Weighted clusters for the spin-1 Heisenberg model on a partly bond-decorated square-kagome lattice, J = (1, 1)

Spins 1 sit on the infinite square-kagome lattice with an extra site on each bond of one kind. Its 2D cell has ten sites (A1, A2, B1 to B4, C1 to C4), and B3(0,−1) is B3 shifted by (0,−1) cells. Each cell's 16 bonds form two symmetry classes:
class 1, J₁ = 1: A1–B1, A1–B2, A1–B3(0,−1), A1–B4(0,−1), A2–B1(−1,0), A2–B2, A2–B3(−1,0), A2–B4 (original bonds, making a connected net)
class 2, J₂ = 1: B1–C1, B1–C2, B2–C2, B2–C4, B3–C1, B3–C3, B4–C3, B4–C4 (making octagons)
H = Σ J Sᵢ·Sⱼ counts each bond once, with ħ = 1. Bound the ground-state energy per site, e.

Bounds are rounded outwards (lower ones down, upper ones up), and a tiny safety margin can shift even round values. Gaps and percentages come from the printed numbers.

Let c₁, c₂ be the means of ⟨S·S⟩ over each class. Then e = 0.8 c₁ + 0.8 c₂. Adding angular momenta shows 2c₁ + 2c₂ ≥ −5 on a four-arm star (B1, A1, C1, C2, A2(1,0)). Multiplying by 0.4 gives e ≥ −2.0000.

Any state bounds e from above. These repeat a unit along the given cell vectors, perhaps with commuting or disjoint gates on top, so that interval arithmetic can evaluate them on the infinite lattice.
optimized unit | repeated by | e ≤
ten unentangled spins | (1,0) (0,1) | −1.6 + 10⁻⁶
ten spins with 16 commuting gates exp(−iθSᶻSᶻ), one a bond, in local axes | (1,0) (0,1) | −1.8506
two 10-site clusters | (1,1) (1,−1) | −1.8296
two 10-site clusters joined by four 3-site gates | (1,1) (1,−1) | −1.8980

For Anderson's cluster bound, spread one cell's total couplings, 8 for c₁ and 8 for c₂, over the matching terms in a cluster, to make an operator W. Averaged over its symmetry copies, ⟨W⟩ = 10e in the ground state, so e ≥ λ/10 for its lowest eigenvalue λ. The weights can be tuned, and other terms added with weights that cancel over equivalent places, since neither changes that average. These are six of 47 clusters tried with tuned weights, each the best trade-off of bound and simplicity in its size range, except V, picked as a weaker contrast:
I, a class-1 bond with two of its six neighbours: A1, B1, C2, C1
II, B1 with its four neighbours: B1, C1, C2, A1, A2(1,0)
III, a class-2 bond with its four neighbours and one further site: B1, C1, B3, A2(1,0), C2, A1, A1(0,1)
IV, C1 with its two neighbours and five further sites: C1, B1, B3, A2(1,0), C2, C3, A1, A1(0,1)
V, an octagon: A1, B1, C1, B3, A1(0,1), B4, C4, B2
VI, C1 with its two neighbours and seven further sites: C1, B1, B3, A2(1,0), C2, C3, A1, A1(0,1), B2(1,0), B4(1,0)

The table has certified lower bounds on e, with the number of free weights in brackets. The gap is from a row's best bound to the best trial state's energy, relative to that energy's magnitude, 1.8980.
cluster | sites | bonds by class | equal weights | tuned weights | added pair terms | added four-site terms | gap | seconds
I | 4 | 1+2 | −2.1942 | −2.1942 (1) | −2.1942 (2) | none free | 16% | <0.1
II | 5 | 2+2 | −2.0001 | none free | none free | none free | 5.4% | <0.1
III | 7 | 4+3 | −2.0320 | −1.9969 (5) | −1.9813 (20) | −1.9812 (46) | 4.4% | 1
IV | 8 | 4+4 | −1.9798 | −1.9778 (2) | −1.9778 (8) | −1.9777 (14) | 4.2% | 0.8
V | 8 | 4+4 | −2.2674 | none free | −2.2674 (2) | −2.2674 (3) | 19% | 0.2
VI | 10 | 6+4 | −2.0077 | −1.9717 (3) | −1.9661 (12) | not run | 3.6% | 28
On VI, tuned weights close 33% of the gap from −2.0077 and added pair terms 5.1%. The 7 sites of III beat the 8 of V by 0.2862.

Number the sites of IV from 1 to 8. Each row's terms share its weight evenly.
for | terms | equal weight | mean in a ground state of that W | tuned weight
c₁ | 2–4, 3–4 | 4 | −1.204 | 4.3
c₁ | 2–7, 3–8 | 4 | −1.270 | 3.7
c₂ | 1–2, 1–3 | 4 | −1.204 | 4.3
c₂ | 2–5, 3–6 | 4 | −1.270 | 3.7
Equal weights let c₂ be −1.270 on 2–5 but −1.204 on the equivalent 1–2. Tuning gives these two terms the weights 1.9 and 2.2, and both means become −1.236 in a mixture of the tuned W's lowest states. For total Sᶻ = 2, 3, 4, 5, 6, W's lowest levels are −19.7777, −19.7777, −19.7777, −13.0530, −4.9876, and no other sector goes below the least of them. With these rounded weights, interval Cholesky factorization proves W ≥ −19.7778, so e ≥ −1.9778.

The best lower bound is the table's entry for VI with added pair terms, whose certificate isn't printed. So −1.9661 ≤ e ≤ −1.8980, which is 0.2980 to 0.3661 below the unentangled state's −1.6. Quantum Monte Carlo on 1000 sites at temperature 1/20 gives an uncertified −1.9053 ± 0.0004, 89% of the way from the lower bound to the upper.
uncertified mean | optimum of cluster VI | best trial state | difference × coefficient in e
c₁ | −1.1885 | −1.1086 | 0.0639
c₂ | −1.2690 | −1.2639 | 0.0041
The last column adds up to 0.0680, which differs from cluster VI's gap of 0.0681 owing to rounding.

Retuning cluster IV, without added terms, at other values of J₂ gives these bounds, beside its uncertified means:
J₂ | e ≥ | c₁ | c₂
0.25 | −1.2986 | −1.39 | −0.94
0.5 | −1.5055 | −1.33 | −1.10
0.75 | −1.7353 | −1.28 | −1.19
1.25 | −2.2287 | −1.20 | −1.27
1.5 | −2.4854 | −1.16 | −1.30
2 | −3.0109 | −1.10 | −1.33
Used as a trial state at another J₂, the original ground state has energy e + (0.8 c₂)(J₂ − 1), which can't be below that row's bound. Since e ≤ −1.8980, J₂ = 2 gives c₂ ≥ (−3.0109 + 1.8980)/0.8 ≥ −1.392 and J₂ = 0.25 gives c₂ ≤ (−1.2986 + 1.8980)/(−0.6) ≤ −0.999.